Four spinless fermions in a double well, in one dimension

Four spinless fermions (ħ = m = 1) move in the continuum on the whole line, in the potential v(x) = −4/cosh²((x + 1.5)/0.75) − 4/cosh²((x − 1.5)/0.75). They have the Rydberg-dressed repulsion w(r) = 0.5/[1 + r⁶]. E is the lowest level.

Bounds, including those on v and orbital energies, are rounded outwards (lower ones down, upper ones up). Gaps come from the printed numbers.

Cutting the line at ±23 with Neumann conditions can only lower E, and v ≥ −0.001 outside. With one, two, three or four particles out there, their repulsion dropped and the rest bounded as below, the energy is at least −5.432 − 0.001 = −5.433, −5.036 − 2 × 0.001 = −5.038, −2.545 − 3 × 0.001 = −2.548 or −4 × 0.001 = −0.004. So a lower bound for |x| < 23 holds on the whole line, up to −5.433.

Inside the cuts, orbitals 1 to 8 have energies of at least −2.545, −2.495, −0.591, −0.223, 0.002, 0.003, 0.024, 0.028. Dropping w gives E ≥ −2.545 − 2.495 − 0.591 − 0.223 = −5.854.

A preliminary trial state gives E ≤ −5.45. Bazley's inequality w ≥ P[P(w + c)⁻¹P]⁻¹P − c holds for any projection P and shift c > 0. If P keeps the orbital products with energy under the cutoff −5.45 + 6c, all others stay at or above −5.45, and a finite matrix gives the bound. Projected singly, the pairs in the orbitals (1,2,3,4), even or odd under exchange, would trade means for harmonic means:
pair | number | ⟨w⟩ | 1/⟨1/(w + 0.05)⟩ − 0.05
(1,2) odd | 1 | 0.2133 − 0.2089 ≈ 0.0044 | 0.0023
(1,3) odd | 1 | 0.149 − 0.046 ≈ 0.103 | 0.027
(1,4) odd | 1 | 0.119 − 0.029 ≈ 0.090 | 0.022
(2,3) odd | 1 | 0.145 − 0.030 ≈ 0.115 | 0.033
(2,4) odd | 1 | 0.122 − 0.030 ≈ 0.092 | 0.020
(3,4) odd | 1 | 0.111 − 0.081 ≈ 0.030 | 0.006
First order is about −5.854 + 0.0044 + 0.103 + 0.090 + 0.115 + 0.092 + 0.030 ≈ −5.420. The cutoff −5.15 keeps 20 states and gives −5.693. The best trial state's main configurations in the first eight orbitals have these uncertified weights.
orbitals | energy | in that matrix's lowest state | in the best trial state (hard-wall orbitals)
(1,2,3,4) | −2.545 − 2.495 − 0.591 − 0.223 = −5.854 | 0.9923 | 0.8657
(1,2,3,8) | −2.545 − 2.495 − 0.591 + 0.028 = −5.603 | 0.0014 | 0.0381
(1,2,3,6) | −2.545 − 2.495 − 0.591 + 0.003 = −5.628 | 0.0002 | 0.0308
all others | – | 0.0061 | 0.0654

Rayleigh–Ritz with walls at ±23 gives upper bounds, and gaps are relative to w's effect, 0.395.
c | cutoff | Neumann states | lower | upper | gap | time
0.05 | −5.15 | 20 | −5.70 | −5.44 | 66% | 0.26 s
0.15 | −4.55 | 100 | −5.61 | −5.45 | 41% | 0.46 s
0.3 | −3.65 | 241 | −5.548 | −5.457 | 23% | 0.80 s
0.5 | −2.45 | 724 | −5.509 | −5.459 | 13% | 1.9 s
With fewer states, Neumann cuts at ±5 give −5.498 inside and −5.425 outside, and walls there give −5.402. Neumann cuts at ±12 give −5.510 inside and −5.425 outside, and walls there give −5.459. Altogether −5.498 ≤ E ≤ −5.459, with the lower bound from the cuts at ±5.

Other repulsions give:
w | E
0.05/[1 + r⁶] | [−5.81058, −5.80962]
0.125/[1 + r⁶] | [−5.7515, −5.7463]
0.25/[1 + r⁶] | [−5.662, −5.644]
0.75/[1 + r⁶] | [−5.45, −5.30]